Local-energy lower bounds in the M = 0⁺ sector of charges −2, −1, +5 with masses 3, 1, 1 in a plane

Particles 1, 2 and 3 have charges −2, −1, +5 and masses 3, 1, 1, and move in a continuous plane, with 1/r potentials. With ħ = 1,
H = p₁²/6 + p₂²/2 + p₃²/2 − 10/r₁ − 5/r₂ + 2/r₁₂,
where r₁ and r₂ are measured from particle 3 and p₃ = −p₁ − p₂.
The M = 0⁺ sector has angular momentum 0 and even parity under reflection. Its continuum starts at E∞ = −150, the 1s energy of the pair (1, 3), whose reduced mass is 0.75. Bound the bottom E₁ of its spectrum from below without knowing any higher level, with gaps relative to the binding energy B = E∞ − E₁.

Bounds and the final range are rounded outwards (lower ends down, upper ends up). Gaps come from the printed numbers.

Barta's inequality. Take φ = exp(−S), which needn't be normalizable. Writing ψ = φf gives ⟨H⟩ = ∫ |φ|² Σᵢ|∇ᵢf|²/(2mᵢ) + ⟨Hφ/φ⟩, so E₁ is at least the infimum of the local energy Hφ/φ = V + Σᵢ(ΔᵢS − |∇ᵢS|²)/(2mᵢ). The poles of the potential V cancel if S's slope in each distance is exactly that pair's reduced mass times its attraction, divided by ½ (in a plane), here 0.75 × 10/0.5, 0.5 × 5/0.5 and −0.75 × 2/0.5. That gives S₀ = 15r₁ + 5r₂ − 3r₁₂ and, with θᵢ the angle at particle i,
Hφ/φ = −181 + 15 cos θ₁ + 15 cos θ₂ − 75 cos θ₃.
This is least on a straight line, since a stationary triangle would need all three cosines' coefficients to share a strict sign. With particle 1, 2 or 3 in the middle it is −256, −256 or −76, so E₁ ≥ −256. Dropping the repulsion and p₃² gives −650, which is worse. From above, 140 Hylleraas terms give E₁ ≤ −163.80, which sets the scale B ≈ 13.80.

Cubic corrections. Take S = S₀ + P/(ℓ² + r₁² + r₂²) with ℓ = 0.2, where the cubic P leaves those slopes unchanged wherever two particles meet. Hφ/φ is concave in P, so the best P solves a convex problem. Its terms were dropped one at a time, always the one least missed on a sample of triangles. The table admits them in the reverse order, and gives the best bound so far:
term added | E₁ ≥ | gap/B
r₁₂² | −256 | 6.7
r₂(r₁² − r₁₂²) | −256 | 6.7
r₁³ | −217.6 | 3.9
r₂³ | −212.9 | 3.6
[r₁r₂(r₁ + r₂ − r₁₂) + r₁₂(r₁² + r₂²)/2] | −209.4 | 3.3
r₁(r₂² − r₁₂²) | −209.1 | 3.3
r₁₂³ | −198.3 | 2.5
r₁² | −197.6 | 2.4
r₂² | −196.3 | 2.4
r₁₂(r₁² − r₂²) | −196.3 | 2.4
With all the terms, ℓ = 0.04 gives −219, ℓ = 0.09 gives −204.3 and ℓ = 0.5 gives −211.9.

Certificates. Clearing denominators turns Hφ/φ − E into a polynomial of degree 11, and its Bernstein coefficients are checked to be nonnegative on boxes of size and shape that cover all triangles, however large. With P's coefficients rounded, which can cost a little,
P = 1.1r₁₂² − 2.7r₁³ − 1.4r₂(r₁² − r₁₂²) proves E₁ ≥ −218.6;
P = 0.96r₁₂² − 5r₁³ − 0.88r₂³ − 1.2r₂(r₁² − r₁₂²) + 0.63[r₁r₂(r₁ + r₂ − r₁₂) + r₁₂(r₁² + r₂²)/2] proves E₁ ≥ −209.6;
P = 0.19r₁² + 0.086r₂² + r₁₂² − 5.8r₁³ − 3.7r₂³ − 2.7r₁₂³ − 2.5r₁(r₂² − r₁₂²) − 4.1r₂(r₁² − r₁₂²) + 5.2[r₁r₂(r₁ + r₂ − r₁₂) + r₁₂(r₁² + r₂²)/2] proves E₁ ≥ −197.1. On a few triangles, the local energy of S₀ compares as follows with that for the last P, whose three parts use the unrounded slopes:
r₁, r₂, r₁₂ | Hφ/φ for S₀ | S's three slopes | V | terms linear in S | quadratic term | Hφ/φ
0.07, 0.14, 0.07 | −256 | 14.9, 3.38, 0.378 | −150 | 172 | −210 | −188
0.07, 0.14, 0.14 | −183 | 14.4, 3.35, 2.33 | −164 | 145 | −175 | −194
0.07, 0.14, 0.21 | −76 | 14.1, 3.55, 3.05 | −169 | 117 | −126 | −178
0.14, 0.07, 0.07 | −256 | 11.8, 5.47, 0.135 | −114 | 143 | −187 | −158
0.14, 0.21, 0.28 | −139 | 12.4, 2.69, 2.94 | −88.1 | 33.7 | −122.4 | −176.8
0.14, 0.7, 0.7 | −172 | 15.2, 0.567, 2.01 | −76 | 70 | −159 | −165
0.21, 0.28, 0.35 | −160 | 11.5, 2.79, 2.49 | −59.8 | 19.9 | −111.6 | −151.5
0.35, 0.14, 0.28 | −221 | 8.33, 6.48, 1.67 | −57 | 68 | −126 | −115

What holds the cubic bound down at ℓ = 0.2. The dual optimum (uncertified) is a distribution over the triangles where Hφ/φ is least. Each row merges nearby triangles and shows the heaviest:
weight | r₁, r₂, r₁₂
37% | 0.075, 0.188, 0.232
16% | 0.0286, 0.0995, 0.0709 (flat)
12% | 0.0552, 0.0552, ≈ 0 (flat)
12% | infinitely large, as 1.00 : 1.00 : ≈ 0 (flat)
10% | 0.0740, ≈ 0, 0.0740 (flat)
5% | ≈ 0, 0.113, 0.113 (flat)
8% | all others

Higher degrees. Take S = S₀ + P/(ℓ² + r₁² + r₂²)ⁿ, with P of degree 2n + 1 and ℓ from a coarse scan:
n | coefficients | ℓ | E₁ ≥ | gap/B | seconds
1 | 10 | 0.2 | −196.3 | 2.4 | 0.7
2 | 40 | 0.1 | −169.58 | 0.42 | 5
3 | 98 | 0.09 | −165.02 | 0.088 | 30
So −165.02 ≤ E₁ ≤ −163.80. The binding energy lies between 13.80 and 15.02.